Moment bounds for a linear bridge between formally t₂g¹ and t₂g² ions

The cluster has eight orbitals and seven electrons, with model parameters in eV:
- ions A and B: orbitals xz, yz and xy at ε = 1.8, with xz raised by 0.3; U = 4, J = 0.8
- ligand L: orbitals x and y at ε = −6; U = 4, J = 1.2
Each atom has Σ εᵢnᵢ + U Σ nᵢ↑nᵢ↓, plus Kanamori's (U − 5J/2)nᵢnⱼ − 2J Sᵢ·Sⱼ + J(c†ᵢ↑c†ᵢ↓cⱼ↓cⱼ↑ + h.c.) for each pair of its orbitals. The hopping −t Σσ (c†ᵢσ cⱼσ + h.c.) has t = 0.7 for A(xz)–L(x), A(yz)–L(y), B(xz)–L(x) and B(yz)–L(y).

E(S) is this finite model's lowest energy with total spin S, measured from −5 eV, the rounded minimum without hopping. Do high-degree operators on single atoms or bilinears between atoms give the better lower bound?

Bounds are rounded outwards (lower ones down, upper ones up). Gaps and percentages come from the printed numbers.

Writing n(s) for n electrons with spin s, the interacting atoms have these lowest energies at and near their fillings:
- A and B: 0(0) at 0; 1(1/2) at 1.8; 2(0) at 6.8; 2(1) at 5.2; 3(1/2) at 12.846; 3(3/2) at 10.5
- L: 2(0) at −9.2; 2(1) at −11.6; 3(1/2) at −12; 4(0) at −12

Without hopping, a lowest state has 1(1/2) on A, 4(0) on L and 2(1) on B, at 1.8 − 12 + 5.2. With it, numerical eigenvectors give E(1/2) ≤ −0.7525, E(3/2) ≤ −0.8094, E(5/2) ≤ 3.1206 and E(7/2) ≤ 9.0109. For certified lower bounds we minimize ⟨H⟩ over symmetric moments that make ⟨X†Y⟩ positive semidefinite for X and Y in one list for the whole cluster, in a state annihilated by Σnᵢ − 7, by the total Sᶻ − S and S⁺, and by operators that lead to an impossible sector. The list always has 1, c, c† and the bilinears within each atom.

One route adds the bilinears between atoms, which gives the D, Q and G conditions. The other makes each interacting atom's density matrix positive, and adds the spin-½ parts of its cubic operators c†cc and quintic ones c†c†ccc, with adjoints, in which just one orbital, a hopping one, appears an odd number of times. For example, with A's orbitals numbered in order, the commutator of c₁↑ with that atom's energy is 2.1c₁↑ + 4n₁↓c₁↑ + 1.6n₂↑c₁↑ + 2.4n₂↓c₁↑ − 0.8S⁻₂c₁↓ + 0.8c†₁↓c₂↓c₂↑ + 1.6n₃↑c₁↑ + 2.4n₃↓c₁↑ − 0.8S⁻₃c₁↓ + 0.8c†₁↓c₃↓c₃↑. Spin dressing adds Sᶻc↑ + S⁻c↓, with an ion's spin and another atom's hopping electron.

constraints | moments for each S | seconds | E(1/2) ≥ | E(3/2) ≥ | gap/|E(3/2)|
atomic density matrices | 213, 213 | 0.3 | −1.031 | −1.014 | 25%
those + cubic | 509, 509 | 0.8 | −0.887 | −0.8249 | 1.9%
those + cubic + quintic | 2689, 2689 | 24 | −0.871 | −0.8211 | 1.4%
DQG | 366, 366 | 1.2 | −1.003 | −0.8969 | 11%
DQG + atomic density matrices | 431, 431 | 1.4 | −0.8036 | −0.8248 | 1.9%
both routes | 2835, 2835 | 29 | −0.7649 | −0.8123 | 0.36%
both + spin dressing | 3242, 3242 | 40 | −0.7605 | −0.8108 | 0.17%

For the quartet, which hopping takes down to −0.809 eV, DQG leaves 7.5 times the gap that the atomic route does. The trial states put the doublet 56.9 meV above the quartet, and the table proves at least 48.9 meV. These are some uncertified optimal moments for S = 3/2, each rounded on its own, where a hop is Σσ (c†c + h.c.).

mean of | first row | with cubic | DQG | last row | trial state, symmetrized
electrons in A(xz) | 0.059 | 0.047 | 0.186 | 0.038 | 0.036
electrons in A(yz) | 0.592 | 0.538 | 0.540 | 0.544 | 0.545
electrons in A(xy) | 0.970 | 1.000 | 0.837 | 0.999 | 1.000
electrons in L(x) | 1.882 | 1.923 | 1.937 | 1.928 | 1.928
electrons in L(y) | 1.876 | 1.906 | 1.937 | 1.909 | 1.909
spin squared on A | 1.526 | 1.456 | 1.381 | 1.453 | 1.452
hop A(xz)–L(x) | 0.667 | 0.528 | 0.470 | 0.513 | 0.511
hop A(yz)–L(y) | 0.670 | 0.574 | 0.434 | 0.563 | 0.563
spin product of A and B | 0.444 | 0.536 | 0.563 | 0.537 | 0.537

Scaling every hopping changes the comparison as follows.

S | factor | E(S) ≤ | with cubic | gap | DQG | gap
1/2 | 0.25 | −0.0502 | −0.0592 | 18% | −0.439 | 775%
1/2 | 0.5 | −0.1980 | −0.2335 | 18% | −0.553 | 179%
1/2 | 2 | −2.6164 | −3.030 | 16% | −2.7074 | 3.5%
1/2 | 4 | −7.9678 | −8.817 | 11% | −8.094 | 1.6%
3/2 | 0.25 | −0.05467 | −0.05504 | 0.68% | −0.316 | 478%
3/2 | 0.5 | −0.2148 | −0.2172 | 1.1% | −0.431 | 101%
3/2 | 2 | −2.7642 | −2.8368 | 2.6% | −2.7775 | 0.48%
3/2 | 4 | −8.2345 | −8.400 | 2.0% | −8.2591 | 0.30%